One electron on the bare nuclei of C₂H₈Si (SMILES C[SiH2]C)

The 11 nuclei of C₂H₈Si are fixed by this idealized Z-matrix, in bohr and degrees:
C1
Si2 C1 3.5
C3 Si2 3.5 C1 112
H4 C1 2.05 Si2 111 C3 180
H5 C1 2.05 Si2 111 C3 −60
H6 C1 2.05 Si2 111 C3 60
H7 Si2 2.8 C1 109 H4 60
H8 Si2 2.8 C1 109 H4 −60
H9 C3 2.05 Si2 111 C1 −60
H10 C3 2.05 Si2 111 C1 60
H11 C3 2.05 Si2 111 C1 180
One nonrelativistic electron in ℝ³ has H = −½Δ − Σ Zᵢ/rᵢ in atomic units. We enclose the deepest levels of this ion, C₂H₈Si³³⁺.

Bounds are rounded outwards (lower ones down, upper ones up). Percentages come from the printed numbers.

Near a nucleus Z, the other 10 attract by Φ + U₁ + U₂ + …, where the multipole Uₗ has the angular mean square (Mₗrˡ)²/(2l+1), so M₁ is the field. Its 1s level should be near e = −Z²/2 − Φ. Distances are shown rounded, but all sums use them unrounded.
Si2: Φ = 2×6/3.5 + 6×1/4.65 + 2×1/2.8 ≈ 5.434, so e ≈ −103.434. The fields, 0.49 from C1, 0.49 from C3, 0.13 from H7, 0.13 from H8 and 6 more, combine to M₁ = 0.543; M₂ = 0.141 and M₃ = 0.091.

Cutting space into disjoint balls and their exterior, with Neumann conditions, lowers every level. For a nucleus alone in a ball of radius d, the slopes of hydrogen's regular s and p solutions at Zd give floors, in units of Z²: Si (d = 1) has its first two levels above −0.501×196 and −0.127×196; C (d = 0.8) has no level under −0.509×36; H (d = 0.6) has no level under −2.557. In Si2's ball the others attract by at most Σ Z/(distance − 1) ≈ 2×6/2.5 + 6×1/3.65 + 2×1/1.8, which rounds up to 7.6. The exterior's potential is harmonic, so it is lowest on some ball's surface. For each ball, here are that attraction, the floors under its first two levels, and the floor under the potential on its surface.
ball | others | first | second | surface
C1, C3 | 9.8 | −28.2 | – | −17.3
Si2 | 7.6 | −105.8 | −32.5 | −21.6
H7 (the worst H) | 10.4 | −13.0 | – | −12.1
So at most one level lies under ρ = −32.5, set by Si2's second level, and the ground energy is at least −105.8, against −578 for the united atom. The balls tried give no ρ a full hartree above the 1s levels of C, so those aren't enclosed.

With that count, Temple's lower bound lies about σ²/(−32.5 − e) under the energy of a trial function with variance σ². A plain 1s has σ² ≈ M₁²/Z² + 9M₂²/2Z⁴ + 45M₃²/Z⁶. The factor 1 + Σ Uₗ(1/(lZ²) + r/((l+1)Z)), over l ≤ L, cancels those multipoles and gains about 9M₁²/4Z⁴ + 15M₂²/2Z⁶ + 525M₃²/8Z⁸.
Si2: σ² ≈ 0.543²/196 + 0.141²/8537 + 0.091²/167323 ≈ 0.0015, and with every remainder bounded it is at most 0.0016, costing 0.0016/70.9 = 2.3×10⁻⁵. Polarizing gains 1.7×10⁻⁵ + 2.0×10⁻⁸ + 3.7×10⁻¹⁰, and leaves σ² ≤ 2.4×10⁻⁶, 5.4×10⁻⁸, 2.4×10⁻⁹ for L = 1, 2, 3.

Temple's and Ritz's bounds take 0.1 s of interval arithmetic. The table has the level's enclosure without polarization, its widths before rounding as L grows, and the best enclosure.
level | near | L=0 | widths at L=1, 2, 3 | best | width/Φ
1 | Si2 | [−103.434020, −103.433998] | 3×10⁻⁸, 8×10⁻¹⁰, 4×10⁻¹¹ | [−103.434015930, −103.434015929] | 2×10⁻⁸%

To more digits Si2's e is in [−103.4339987, −103.4339986], so level 1 lies between 1.72×10⁻⁵ and 1.74×10⁻⁵ below it. The balls' −105.8 was 2.3% too low.